Temple and Schur bounds for Mn₅ as a 5-site fragment of the triangular lattice

All 5 sites are Mn³⁺ (s = 2). H = Σ J Sᵢ·Sⱼ over 5 bonds (model values, cm⁻¹):
J = 8 on 4–5
J = 6 on 1–3, 1–4, 2–5, 3–4
Bound E(S), the lowest energy of total spin S, and find the ground state's spin.

Bounds are rounded outwards (lower ones down, upper ones up), and the squared elements w and the terms of Schur's sum are rounded up. Errors and differences come from the printed numbers.

With S(…) summing spins, H is H₀ = 6 S₁·S₃ + 6 S(1,3,5)·S₄ plus V = 6 S₂·S₅ + 2 S₄·S₅. If S(1,3), S(1,3,5) and S(1,3,4,5) have spins a, b and c, H₀ has Kambe's levels ε = 3 a(a+1) − 3 b(b+1) + 3 c(c+1) − 54. Piece by piece,
  2 S₅·S(2,4) ≥ −2×2×(4 + 1) = −20
  4 S₂·S₅ ≥ −4×2×(2 + 1) = −24
Pairs in several pieces get their full J: 4 + 2 = 6 on 2–5. So V ≥ −20 − 24 = −44.

By Weyl, a sector's nth level is at least its nth ε − 44; ρ is this bound for n = 2. Its first Kambe state has ⟨H⟩ = η ≥ E, where each bond of V adds J × projection factors × the dot product of the groups it joins. V's squared elements w to other states follow from 6j symbols, and only nonzero ones are listed. Temple gives E ≥ η − Σw/(ρ − η) if η < ρ. The Schur complement gives E ≥ L if L < ρ and Σ w/(ε − 44 − L) ≤ η − L.

S = 0, 16 multiplets: (a, b, c) = (2, 4, 2) at ε = −78, (1, 3, 2) at −66, (3, 4, 2) at −60, (0, 2, 2) at −54, …
  η = −78 + 6×(5/6)×(−6) + 2×(1/2)×(−10) = −118, and ρ = −110.
  To (2, 3, 2) at −54: w = (6 − 2)²×9/7 < 20.58
  Temple: E ≥ −118 − 20.58/8 ≥ −120.573.
  Schur: L = −118.981 works, as 20.58/20.981 ≤ 0.9809 ≤ 0.981.

S = 1, 45 multiplets: (a, b, c) = (1, 3, 1) at ε = −78, (2, 4, 2) at −78, (3, 5, 3) at −72, (0, 2, 1) at −66, …
  η = −78 + 6×(4/3)×(−3) + 2×(2/3)×(−8) = −338/3, between −112.6667 and −112.6666. The lowest ε is degenerate, so Weyl's E ≥ −122 stands.

S = 2, 65 multiplets: (a, b, c) = (1, 3, 1) at ε = −78, (2, 4, 2) at −78, (0, 2, 0) at −72, (3, 5, 3) at −72, …
  η = −78 + 6×(4/3)×(−1) + 2×(2/3)×(−8) = −290/3, between −96.6667 and −96.6666. The lowest ε is degenerate, so Weyl's E ≥ −122 stands.

S = 3, 70 multiplets: (a, b, c) = (1, 3, 1) at ε = −78, (2, 4, 2) at −78, (3, 5, 3) at −72, (0, 2, 1) at −66, …
  η = −78 + 6×(4/3)×2 + 2×(2/3)×(−8) = −218/3, between −72.6667 and −72.6666. The lowest ε is degenerate, so Weyl's E ≥ −122 stands.

Diagonalization certifies −118.51990 ≤ E(0) ≤ −118.51989. Errors from that upper end, relative to η − E ≈ −118 + 118.51989 = 0.51989, with Schur and Ritz keeping the lowest Kambe states exactly:
  Weyl: ≥ −122 (669%)
  Temple: ≥ −120.573 (395%)
  1 to 3 states: ≥ −118.981 (89%), ≤ −118 (100%)
  5 states: ≥ −118.530 (1.9%), ≤ −118.507 (2.5%)
  10 states: ≥ −118.52008 (0.037%), ≤ −118.51966 (0.044%)
Second-order perturbation theory, −118 − 20.58/24 ≈ −118.858, is too low by 65% of η − E.

For other spins Weyl gives E(4) ≥ −122 from (2, 4, 2), E(5) ≥ −116 from (3, 5, 3), E(6) ≥ −104 from (4, 6, 4), and no less for the rest. Schur improves that to E(4) ≥ −116.001. That leaves S = 0, 1, 2 and 3 open. With every sector diagonalized, E(0) ≤ −118.51989 and any other spin has E ≥ −116.0233, so 0 is lowest, by at least 2.49659 cm⁻¹.